Completing the square for H₆⁵⁺ as a square bipyramid

Nuclei 1–4 (charge 1) are at height z = 0, 0.84 from the z axis, at azimuths 0°, 90°, 180° and 270°; nucleus 5 (charge 1) is at (0,0,1.2); nucleus 6 (charge 1) is at (0,0,−1.2). They are held fixed. An electron in ℝ³, at distances r₁, …, r₆ from them, has H = −½Δ − 1/r₁ − … − 1/r₆ in atomic units. We bound its ground energy E from below by an inequality that holds point by point.

Bounds are rounded outwards (lower ones down, upper ones up), and the proved floor on W also leaves a small margin. Gaps, and the percentages of them closed, come from the printed numbers.

For any real vector field F, ‖∇ψ + Fψ‖² ≥ 0 shows that E is at least the infimum of W = V + ½div F − ½|F|², V being H's potential. With unit vectors uᵢ pointing away from the nuclei, div uᵢ = 2/rᵢ. So F = u₁ + u₂ + u₃ + u₄ + u₅ + u₆ cancels V exactly, but reaches |F| = 6 far away and proves only E ≥ −18.

The point group D₄h makes the sites within {1–4} and {5,6} equivalent. The distances are
site | to 1 | to 2 | to 3 | to 4 | to 5 | to 6
1 | 0 | 1.19 | 1.68 | 1.19 | 1.46 | 1.46
5 | 1.46 | 1.46 | 1.46 | 1.46 | 0 | 2.4

Keep those cusps but let F = Σ fᵢuᵢ weaken with tᵢ = rᵢ/(rᵢ + 1.2). Then V + ½div F = Σ [(fᵢ − Zᵢ)/rᵢ + ½uᵢ·∇fᵢ], Zᵢ being the charges. Tuning the coefficients, and then searching among round ones nearby, gives
f₁ = 1 − 2t₁ − 2.5t₁² + 1.9t₁(t₂+t₄) − 0.4t₁t₃ + 0.9t₁(t₅+t₆),
f₅ = 1 − 1.1t₅ − 2.5t₅² + 0.1t₅(t₁+t₂+t₃+t₄) + 0.3t₅t₆,
and the others by symmetry. Far away every t is 1, so Σ fᵢ = 4×1.7 + 2×(−1.9) = 3 and W = −4.5. At some nearer points, in floating point, with W from the two rounded columns before it:
point | all tᵢ | all fᵢ | V + ½div F | ½F² | W
centroid | 0.41 0.41 0.41 0.41 0.50 0.50 | 0.70 0.70 0.70 0.70 −0.02 −0.02 | −4.761 | 0.000 | −4.761
midway 1–2 | 0.33 0.33 0.53 0.53 0.53 0.53 | 0.85 0.85 0.54 0.54 −0.10 −0.10 | −4.169 | 0.389 | −4.558
midway 1–5 | 0.38 0.48 0.54 0.48 0.38 0.61 | 0.83 0.63 0.58 0.63 0.36 −0.40 | −4.024 | 0.627 | −4.651
1.2 beyond 1, seen from the centroid | 0.50 0.65 0.71 0.65 0.66 0.66 | 1.06 0.75 0.78 0.75 −0.53 −0.53 | −1.630 | 2.655 | −4.285
1.2 beyond 5, seen from the centroid | 0.68 0.68 0.68 0.68 0.50 0.75 | 0.82 0.82 0.82 0.82 0.07 −0.91 | −1.655 | 2.549 | −4.204
At a nucleus W stays finite, but can depend on the direction of approach: −3.97 ± 0.44 at 1 and −4.29 ± 0.19 at 5. The lowest value that a search finds is −4.768, at the distances 0.87, 0.87, 0.87, 0.87, 1.4, 0.97 from the nuclei. Points prove nothing between them, so interval arithmetic covers space, up to symmetry, with about 20000 boxes, and proves W ≥ −4.78 in all of them and beyond. Hence E ≥ −4.78.

W is concave in the coefficients, so tuning them is a convex problem. The proved floors below come from unrounded coefficients, tuned with a penalty on their size and a margin far away to spare boxes; the last column is the optimum without those, on sample points and uncertified. If ten million boxes give no proof, the penalty is raised, and the table counts only the last try. Gaps are measured from the top of −4.60728 ≤ E ≤ −4.60659, which 20 Sturmian shells give in 1.8 s.
terms in fᵢ | coefficients | E ≥ | gap/(−E) | boxes | time | optimum
tᵢ | 2 | −6.75 | 47% | 1000 | 0.3 s | −6.73
up to tᵢ² | 4 | −6.36 | 38% | 10000 | 0.2 s | −6.30
up to tᵢ⁴ | 8 | −5.1 | 11% | 30000 | 0.4 s | −5.08
up to tᵢ², tᵢtⱼ | 9 | −4.74 | 2.9% | 100000 | 1.0 s | −4.72
up to tᵢ³, tᵢtⱼ | 11 | −4.665 | 1.3% | 1000000 | 5.3 s | −4.662
up to tᵢ⁴, tᵢtⱼ, tᵢ²tⱼ, tᵢtⱼ² | 23 | −4.622 | 0.33% | 3000000 | 14 s | −4.615

From the optimum −6.30, two more powers of tᵢ close 72% of the gap, and the products tᵢtⱼ instead close 93%. Leaving out one product and its symmetric partners lowers the optimum −4.72 to −4.76 for t₁t₂ (1.19 apart), but widens the fourth row's optimal gap by under a fifth for t₁t₃ (1.68 apart), t₁t₅ (1.46 apart) or t₅t₆ (2.4 apart).